Sums of squares for a spin-½ chain with XIZ, ZIX, YXY and ZZ terms

Each site n ∈ ℤ has a spin ½, with Pauli matrices Xₙ, Yₙ, Zₙ, and

H = Σₙ [−XₙZₙ₊₂ − ZₙXₙ₊₂ + YₙXₙ₊₁Yₙ₊₂ + 0.5 ZₙZₙ₊₁].

Bound the ground-state energy per site, e, by writing H as a constant plus squares.

Bounds are rounded outwards (lower ones down, upper ones up), but values after ≈ are rounded to the nearest. Gaps come from the printed numbers.

Term by term, e ≥ −3.5. Anticommuting terms do better, with a term shared among its translates where that helps: (−X₁Z₃ + 0.5Z₁Z₂ + Y₂X₃Y₄)² = 2.25 and (−0.5Z₁X₃ − 0.5Z₃X₅)² = 0.5, so e ≥ −1.5 − √0.5 ≥ −2.208.

A square A†A has a nonnegative mean, and a Pauli string's lies in [−1, 1]. Write ≃ for equality once summed over translates.
A = 4 − X₂ + 2Z₁X₂ + 2Z₁Z₂ − 3X₁Z₃ + 2Y₂X₃Y₄ has A†A = 38 − 4Z₁ − 8X₂ + 16Z₁X₂ + 16Z₁Z₂ − 24X₁Z₃ + 6X₁X₂Z₃ + 16Y₂X₃Y₄ ≃ 38 − 8X₁ − 4Z₁ + 16Z₁X₂ + 16Z₁Z₂ − 24X₁Z₃ + 6X₁X₂Z₃ + 16Y₁X₂Y₃.
B = 12 + 2X₃ + Z₃ + 3Z₃Z₄ − 2Y₁Y₃ − 6X₃Z₅ − 5Z₃X₅ + 6Y₁X₂Y₃ has B†B = 259 − 24X₂ + 48X₃ + 24Z₃ + 6Z₄ − 10X₅ − 24Z₅ + 72Z₃Z₄ − 30Z₄X₅ − 48Y₁Y₃ − 144X₃Z₅ + 60Y₃Y₅ − 120Z₃X₅ + 144Y₁X₂Y₃ ≃ 259 + 14X₁ + 6Z₁ − 30Z₁X₂ + 72Z₁Z₂ − 144X₁Z₃ + 12Y₁Y₃ − 120Z₁X₃ + 144Y₁X₂Y₃.
C = 3 + Z₂X₃ − 2Z₁X₃ − 2Z₃X₅ + Y₃X₄Y₅ has C†C = 19 − 4Z₁Z₂ + 6Z₂X₃ − 12Z₁X₃ − 12Z₃X₅ − 4X₃X₄Z₅ + 6Y₃X₄Y₅ ≃ 19 + 6Z₁X₂ − 4Z₁Z₂ − 24Z₁X₃ − 4X₁X₂Z₃ + 6Y₁X₂Y₃.
The summand of H is then ≃ (1/145) A†A + (1/174) B†B + (3/290) C†C − 847/435 − (11/435) X₁ − (1/145) Z₁ + (1/58) Z₁Z₂ − (1/145) X₁Z₃ − (2/29) Y₁Y₃ − (9/145) Z₁X₃, so e ≥ −619/290 ≈ −2.1345, after subtracting the sizes of the leftover strings.

Matrix-product states of bond dimension χ give e ≤ −1.505 (χ = 2), −1.571 (χ = 4), −1.590 (χ = 8) and −1.593 (χ = 16 to 32). From its unrounded means, the best has ⟨A†A⟩ = 9.8, ⟨B†B⟩ = 51.76 and ⟨C†C⟩ = 4.7. With their weights these contribute 0.068 + 0.297 + 0.049 = 0.414 to its excess of about 0.541 over −619/290, and the leftover strings the rest. The best product state found has −1.281, which puts the correlation energy at about 0.312. Gaps to −1.593 below are fractions of that.

A semidefinite program finds the best squares built from all strings, of limited length, in a window of sites, with leftover terms of H bounded by their size:

most factors | most sites spanned | window | strings | e ≥ | gap | time
1 | 1 | 4 | 13 | −3.272 | 538% | 0.01 s
1 | 1 | 12 | 37 | −3.272 | 538% | 0.02 s
2 | 2 | 4 | 40 | −2.276 | 219% | 0.03 s
2 | 2 | 10 | 112 | −2.264 | 215% | 0.3 s
2 | 3 | 6 | 100 | −1.835 | 78% | 0.2 s
3 | 3 | 4 | 112 | −2.265 | 215% | 0.2 s
3 | 3 | 6 | 208 | −1.748 | 50% | 2 s
2 | 3 | 10 | 184 | −1.787 | 62% | 2 s

So −1.748 ≤ e ≤ −1.593. The lower bound comes from the row (3, 3, 6), by a separate certificate that is not printed. The row (2, 3, 6) falls from −1.835 to −1.906 when the squares may not use Yₙ anywhere, −1.898 without ZₙZₙ₊₂, −1.895 without XₙXₙ₊₂, −1.862 without YₙXₙ₊₁, −1.862 without XₙYₙ₊₁, −1.856 without Zₙ, −1.850 without Xₙ and −1.849 without XₙXₙ₊₁. Other strings, which it uses no more than these, were not tested.

uncertified mean | best row's optimum | trial state
XₙZₙ₊₂ | 0.594 | 0.542
ZₙXₙ₊₂ | 0.594 | 0.542
YₙXₙ₊₁Yₙ₊₂ | −0.436 | −0.328
ZₙZₙ₊₁ | −0.248 | −0.365
Xₙ | −0.205 | −0.130
Zₙ | −0.134 | −0.085
ZₙXₙ₊₁ | −0.155 | −0.268
YₙYₙ₊₂ | 0.364 | 0.293
XₙXₙ₊₁Zₙ₊₂ | −0.280 | −0.203